Levels of the one-dimensional well (1 + 2 tanh(x)) sech²(x), from integrals of the potential

On the whole line, H = −d²/dx² − g v(x), with v = (1 + 2 tanh(x)) sech²(x). Write its levels as −κ², with κ₁ > κ₂ > …. Bound κ₁ for g = 0.3, 1, 2.4, 5, 8 and 25, using only integrals of v and its derivatives. Relative errors are in brackets.

Bounds are rounded outwards (lower ones down, upper ones up). Percentages come from the printed numbers.

The Faddeev–Zakharov trace identities say that Σκ = I₁ + m₀, Σκ³ = I₃ − 3m₂, Σκ⁵ = I₅ + 5m₄ and Σκ⁷ = I₇ − 7m₆. The I are the Korteweg–de Vries integrals below, and mₙ = −∫₀^∞ kⁿ ln|t(k)| dk/π, where t is the transmission amplitude. Since |t| ≤ 1, the mₙ are moments of a positive measure, and dropping them gives bounds that alternate in direction.

Here v′ = 2(1 − tanh(x) − 3 tanh²(x)) sech²(x) and v″ = 2(−1 − 8 tanh(x) + 3 tanh²(x) + 12 tanh³(x)) sech²(x). Over the whole line, and enclosed in interval arithmetic,
∫v = 2
∫v² = 2.4
∫v³ = 304/105 ≈ 2.895238
∫v⁴ = 4384/1155 ≈ 3.795671
∫v′² = 144/35 ≈ 4.114286
∫vv′² = 64/21 ≈ 3.047619
∫v″² = 704/35 ≈ 20.11429

I₁ = (1/4)∫gv ≈ 0.500000g
I₃ = (3/16)∫g²v² ≈ 0.450000g²
I₅ = (5/32)∫(g³v³ − g²v′²/2) ≈ 0.452381g³ − 0.321429g²
I₇ = (35/256)∫(g⁴v⁴ − 2g³vv′² + g²v″²/5) ≈ 0.518939g⁴ − 0.833333g³ + 0.550000g²

For g ≤ 2.4 there is exactly one level: I₁ > 0 requires one, a wall at x = 0.75 removes at most one, and a validated node count finds none on either side of it. So κ₁ lies above I₁ and I₅^(1/5) (if I₅ > 0), and below I₃^(1/3) and I₇^(1/7). Cauchy–Schwarz does better: m₂² ≤ m₀m₄ raises the lower bound, and m₄² ≤ m₂m₆ lowers the upper one. Errors are measured from the middle of the node count's interval.
- g = 0.3: the four integrals are about 0.150000, 0.0405000, −0.0167143 and 0.0312034. So κ₁ is above 0.150 (44%), and below 0.344 (28%) and 0.610 (128%). Cauchy–Schwarz leaves 0.187 (30%) to 0.311 (16%), and node counting gives 0.2679 < κ₁ < 0.2680.
- g = 1: the four integrals are about 0.500000, 0.450000, 0.130952 and 0.235606. So κ₁ is above 0.500 (31%) and 0.665 (8.2%), and below 0.767 (5.8%) and 0.814 (12%). Cauchy–Schwarz leaves 0.697 (3.8%) to 0.737 (1.7%), and node counting gives 0.7247 < κ₁ < 0.7248.
- g = 2.4: the four integrals are about 1.20000, 2.59200, 4.40228 and 8.86516. So κ₁ is above 1.20 (11%) and 1.345 (0.77%), and below 1.374 (1.4%) and 1.366 (0.78%). Cauchy–Schwarz leaves 1.3492 (0.46%) to 1.3573 (0.14%), and node counting gives 1.35538 < κ₁ < 1.35539.

With any number of levels, κ₁³ ≤ I₃, κ₁⁷ ≤ I₇ and κ₁² ≥ I₅/I₃. If κ₁³ has to exceed I₃/2, then κ₁⁵ + (I₃ − κ₁³)^(5/3) ≥ I₅ is stronger.
- g = 5: the four integrals are about 2.50000, 11.2500, 48.5119 and 233.920. So κ₁ is below 2.241 (3.0%) and 2.1800 (0.15%), and above 2.07 (4.9%) and 2.162 (0.68%). As I₁ exceeds the best upper bound, there are at least two levels. Node counting gives 2.17673 < κ₁ < 2.17674, and numerically κ ≈ 2.177 and 0.8171, whose cubes make up 97% of I₃.
- g = 8: the four integrals are about 4.00000, 28.8000, 211.048 and 1734.11. So κ₁ is below 3.07 (6.0%) and 2.9022 (0.25%), and above 2.70 (6.7%) and 2.874 (0.73%). As I₁ exceeds the best upper bound, there are at least two levels. Node counting gives 2.89508 < κ₁ < 2.89509, and numerically κ ≈ 2.895 and 1.566, whose cubes make up 98% of I₃.
- g = 25: the four integrals are about 12.5000, 281.250, 6867.56 and 190033. So κ₁ is below 6.56 (18%) and 5.68 (2.3%), and above 4.94 (11%). As I₁ exceeds twice the best upper bound, there are at least three levels. Node counting gives 5.551 < κ₁ < 5.552, and numerically κ ≈ 5.552, 4.262, 2.907 and 1.427, whose cubes make up 98% of I₃.